Li₃H⁹⁺ as a butterfly: a lower bound from the local energy of a combination of Slater functions

An electron moves around these fixed nuclei, with positions (x, y, z) in bohr:
  1: charge 1 at (0, 0.66, −0.3)
  2: charge 3 at (0, −0.34, −0.3)
  3: charge 3 at (0.75, 0.16, 0.15)
  4: charge 3 at (−0.75, 0.16, 0.15)
E is the ground-state energy. In atomic units, without the constant repulsion between the nuclei, H = −∇²/2 + V, where V is the sum over the nuclei of −(charge)/(distance from the nucleus). Write Δ for ∇².
A variational calculation with many Gaussians gives E ≈ −12.212 (computed). The task is to prove a lower bound without a basis set.

Terms that are alike share a coefficient, and are written as sums:
  Σ is over all the nuclei
  Σ_A is over nucleus 1
  Σ_B is over nucleus 2
  Σ_C is over nuclei 3 and 4
  Σ_K is over the pair (1, 2), 1.0 apart
  Σ_L is over the pairs (1, 3) and (1, 4), 1.0 apart
  Σ_M is over the pairs (2, 3) and (2, 4), 1.0 apart
  Σ_T is over the triples (1, 2, 3) and (1, 2, 4)
Inside a sum, a, b and d are the electron's distances from the first, second and third nucleus. So |∇a| = 1 and Δa = 2/a, and c = ∇a·∇b is the cosine of the angle between the directions to the two nuclei. Also r² = x² + y² + z².

For a positive function P, which may have cusps but no kink across a surface, the local energy of φ = P is
  W = Hφ/φ = V − ΔP/(2P).
For any state ψ, integration by parts gives ⟨ψ|H − W|ψ⟩ = ∫|∇ψ − ψ∇φ/φ|²/2 ≥ 0, so E ≥ inf W (Barta's inequality). If P is a linear combination of fixed functions, W ≥ a given bound is one linear constraint on the coefficients for each point, so the best bound comes from linear programs, and needs no integrals. Only a few constraints are active. Adding a multiple of f to P changes W at the rate ((V − W)f − Δf/2)/P. The sum of these rates, weighted by the active constraints' Lagrange multipliers, is the rate at which the best bound starts to change, so it gives the coefficient's sign. The exception is an f that outgrows P far away, as a negative coefficient would then make P negative. Limits are for ε → 0⁺. Where W diverges, the constraint is that its leading coefficient is not negative, and the rates are those of that coefficient. The rates use the printed coefficients. Multipliers and optimized values are only computed. The multipliers add up to 1, apart from those where W diverges, and negligible ones are left out. “Proved” means that P > 0 and W ≥ the bound were verified for all configurations by interval arithmetic on boxes, with 1/r as a coordinate far away, and with each pole bounded through its coefficient. Proved bounds are rounded down, and the gaps and their percentages come from the bounds and E as printed.

Far away, W tends to −k²/2 if P falls off as exp(−kr), so the bound can only approach E if k ≤ √(−2E) ≈ 4.94. Start with equal orbitals on all the nuclei, P = Σ(exp(−4.3a)). At a nucleus, W has a pole with coefficient 4.3/P minus the charge. For one nucleus of each kind:
  nucleus 1: P ≈ 1.040, coefficient 3.135
  nucleus 2: P ≈ 1.040, coefficient 1.135
  nucleus 3: P ≈ 1.028, coefficient 1.183
No pole is negative, and E ≥ −17.4 is proved, which leaves a gap of 5.2 to the computed E. W is lowest at (0.13, 0.07, 0.01), 0.53 from nucleus 2, which is constraint (1).

Each new term comes from a scan of simple ones, with exponents and constants sized from the variational calculation. Every candidate in turn is added, with all the coefficients roughly optimized, and is set aside if that fails or makes them very large. One of the rest is picked by how close its bound comes to the computed E, with a penalty for a long formula. The other candidates shown are sampled afterwards, favouring those that gain, but leaving out any that beat it or nearly tie. Pairs of the candidates shown are tried too, though some may be skipped. A pair is kept only if it looks clearly better than those tried that include the term picked and have no tiny coefficient. The search also tries dropping a term that it added earlier. These tries are reported only when they are adopted.

Round 1. About 120 candidates are tried for a term βf, including these:
  f = Σ_T(exp(−1.5a − 1.5b − 1.5d)).
  f = Σ_A(a² exp(−6a)), Δf = Σ_A((6 − 36a + 36a²) exp(−6a)).
  f = Σ_M(ab exp(−3a − 3b)), Δf = Σ_M((2a/b + 2b/a − 6a(2 + c) − 6b(2 + c) + 2c + 18ab(1 + c)) exp(−3a − 3b)).
  f = Σ_C(a³ exp(−4.3a)), Δf = Σ_C((12a − 34.4a² + 18.49a³) exp(−4.3a)). It outgrows P far away, so β ≥ 0.
  f = Σ_M((a − b)² exp(−2.15a − 2.15b)), Δf = Σ_M((4(a − b)/a − 4.3(a − b)²/a − 4(a − b)/b − 4.3(a − b)²/b + 4(1 − c) + 9.245(1 + c)(a − b)²) exp(−2.15a − 2.15b)).
With all the coefficients optimized again:
  f | rate at (1) | best β | bound
  Σ_T(exp(−1.5a − 1.5b − 1.5d)) | 3.2 | 5.5 | −14.2
  Σ_A(a² exp(−6a)) | 0.14 | 17 | −16.9
  Σ_M(ab exp(−3a − 3b)) | 0.53 | 7.7 | −15.0
  Σ_C(a³ exp(−4.3a)) | 0.66 | 3.0 | −16.6
  Σ_M((a − b)² exp(−2.15a − 2.15b)) | −1.1 | −1.3 | −16.4
Keep Σ_T(exp(−1.5a − 1.5b − 1.5d)), so that P = Σ(exp(−4.3a)) + β Σ_T(exp(−1.5a − 1.5b − 1.5d)).
With β = 5, E ≥ −14.18 is proved, which leaves a gap of 2.0.
At the optimum, the active constraint is:
  (1) (0, −0.43, 0.08), 0.39 from nucleus 2: multiplier 1

Round 2. About 120 candidates are tried for a term γf, including these:
  f = Σ_L(exp(−2.15a − 2.15b)), Δf = Σ_L((−4.3/a − 4.3/b + 9.245(1 + c)) exp(−2.15a − 2.15b)).
  f = Σ_A(exp(−4.3a)/(1 + a)), Δf = Σ_A((−8.6/(a(1 + a)) + 18.49/(1 + a) − 2/(a(1 + a)²) + 8.6/(1 + a)² + 2/(1 + a)³) exp(−4.3a)).
  f = Σ_M(exp(−2.15a − 2.15b)), Δf = Σ_M((−4.3/a − 4.3/b + 9.245(1 + c)) exp(−2.15a − 2.15b)).
  f = Σ_K((a + b) exp(−2.15a − 2.15b)), Δf = Σ_K((2/a − 4.3(a + b)/a + 2/b − 4.3(a + b)/b − 8.6(1 + c) + 9.245(1 + c)(a + b)) exp(−2.15a − 2.15b)). It outgrows P far away, so γ ≥ 0.
  f = Σ_K(exp(−2.15a − 4.3b)), Δf = Σ_K((−4.3/a − 8.6/b + 4.6225(5 + 4c)) exp(−2.15a − 4.3b)).
With all the coefficients optimized again:
  f | rate at (1) | best γ | bound
  Σ_L(exp(−2.15a − 2.15b)) | −0.17 | −1.2 | −13.99
  Σ_A(exp(−4.3a)/(1 + a)) | −0.056 | −0.82 | −14.12
  Σ_M(exp(−2.15a − 2.15b)) | 0.51 | 1.9 | −13.57
  Σ_K((a + b) exp(−2.15a − 2.15b)) | 0.20 | 1.6 | −13.94
  Σ_K(exp(−2.15a − 4.3b)) | −0.15 | −0.99 | −14.03
Keep Σ_M(exp(−2.15a − 2.15b)), so that P = Σ(exp(−4.3a)) + β Σ_T(exp(−1.5a − 1.5b − 1.5d)) + γ Σ_M(exp(−2.15a − 2.15b)).
With γ = 2 and β = 4, E ≥ −13.61 is proved, which leaves a gap of 1.4.
At the optimum, the active constraints are:
  (1) (0, 0.15, 0.54), 0.85 from nuclei 3 and 4: multiplier 0.71
  (2) (0, −0.37, −0.5), 0.20 from nucleus 2: multiplier 0.19
  (3) (0, −0.53, −0.15), 0.24 from nucleus 2: multiplier 0.1

Round 3. About 120 candidates are tried for a term δf, including these:
  f = Σ_M((a − b)² exp(−2.15a − 2.15b)).
  f = Σ_A(a² exp(−4.3a)), Δf = Σ_A((6 − 25.8a + 18.49a²) exp(−4.3a)). It outgrows P far away, so δ ≥ 0.
  f = Σ_T((a + b + d) exp(−1.5a − 1.5b − 1.5d)).
  f = Σ_K(b exp(−4.3a)), Δf = Σ_K((2/b − 8.6b/a + 18.49b − 8.6c) exp(−4.3a)). It outgrows P far away, so δ ≥ 0.
  f = Σ_B(exp(−4.3a)), Δf = Σ_B((18.49 − 8.6/a) exp(−4.3a)).
With all the coefficients optimized again:
  f | rates at (1), (2), (3) | weighted sum | best δ | bound
  Σ_M((a − b)² exp(−2.15a − 2.15b)) | −0.17, 0.59, 0.53 | 0.044 | no gain (meaning under about 1% of what is left to gain)
  Σ_A(a² exp(−4.3a)) | 0.16, −0.096, −0.060 | 0.089 | 2.3 | −13.48
  Σ_T((a + b + d) exp(−1.5a − 1.5b − 1.5d)) | 0.82, −0.48, −0.33 | 0.46 | 0.76 | −13.31
  Σ_K(b exp(−4.3a)) | −0.074, −0.074, −0.022 | −0.069 | no gain
  Σ_B(exp(−4.3a)) | −0.13, 2.1, 1.4 | 0.45 | 0.79 | −13.36
Keep Σ_T((a + b + d) exp(−1.5a − 1.5b − 1.5d)), so that P = Σ(exp(−4.3a)) + β Σ_T(exp(−1.5a − 1.5b − 1.5d)) + γ Σ_M(exp(−2.15a − 2.15b)) + δ Σ_T((a + b + d) exp(−1.5a − 1.5b − 1.5d)).
With δ = 0.7, γ = 2 and β = 1.3, E ≥ −13.34 is proved, which leaves a gap of 1.1.

Round 4. So far k = 4.3. Try other values in P = Σ(exp(−ka)) + β Σ_T(exp(−ka/3 − kb/3 − kd/3)) + γ Σ_M(exp(−0.5ka − 0.5kb)) + δ Σ_T((a + b + d) exp(−ka/3 − kb/3 − kd/3)), with k/3 rounded up to two digits, optimizing the coefficients for each:
  k = 3.5: −14.31
  k = 3.9: −13.58
  k = 4.2: −13.34
  k = 4.3: −13.31
  k = 4.6: −13.37
  k = 4.9: −13.71
So k stays at 4.3.

Round 5. About 120 candidates are tried for a term ηf, including these:
  f = Σ_M((a − b)² exp(−2.15a − 2.15b)).
  f = Σ_L(exp(−4.3a)/(1 + b)), Δf = Σ_L((−8.6/(a(1 + b)) + 18.49/(1 + b) − 2/(b(1 + b)²) + 8.6c/(1 + b)² + 2/(1 + b)³) exp(−4.3a)).
  f = Σ_A(a exp(−4.3a)), Δf = Σ_A((2/a − 17.2 + 18.49a) exp(−4.3a)). It outgrows P far away, so η ≥ 0.
  f = Σ_L(exp(−4.3a)/(0.5 + b)), Δf = Σ_L((−8.6/(a(0.5 + b)) + 18.49/(0.5 + b) − 2/(b(0.5 + b)²) + 8.6c/(0.5 + b)² + 2/(0.5 + b)³) exp(−4.3a)).
With all the coefficients optimized again:
  f | best η | bound
  Σ_M((a − b)² exp(−2.15a − 2.15b)) | 2.3 | −13.13
  Σ_L(exp(−4.3a)/(1 + b)) | −0.92 | −13.04
  Σ_A(a exp(−4.3a)) | no gain
  Σ_L(exp(−4.3a)/(0.5 + b)) | −0.68 | −13.09
Keep Σ_L(exp(−4.3a)/(1 + b)), so that P = Σ(exp(−4.3a)) + β Σ_T(exp(−1.5a − 1.5b − 1.5d)) + γ Σ_M(exp(−2.15a − 2.15b)) + δ Σ_T((a + b + d) exp(−1.5a − 1.5b − 1.5d)) + η Σ_L(exp(−4.3a)/(1 + b)).
With η = −0.9, δ = 0.9, γ = 2 and β = 0.6, E ≥ −13.05 is proved, which leaves a gap of 0.84.

So far, P = Σ(exp(−4.3a)) + 0.6 Σ_T(exp(−1.5a − 1.5b − 1.5d)) + 2 Σ_M(exp(−2.15a − 2.15b)) + 0.9 Σ_T((a + b + d) exp(−1.5a − 1.5b − 1.5d)) − 0.9 Σ_L(exp(−4.3a)/(1 + b))
gives E ≥ −13.05. The gap is 6.9% of the binding energy, −E.

The search went further. Those steps are left out, as each gained little or was not proved, but they did lead to a better bound. The best one proved is E ≥ −12.96, which leaves a gap of 0.75, and comes from
  P = Σ(exp(−4.3a)) + 1.1 Σ_T(exp(−1.5a − 1.5b − 1.5d)) + 3 Σ_M(exp(−2.15a − 2.15b)) + 1.3 Σ_T((a + b + d) exp(−1.5a − 1.5b − 1.5d)) − 0.96 Σ_L(exp(−4.3a)/(1 + b)) + 0.5 Σ_B(exp(−4.3a)).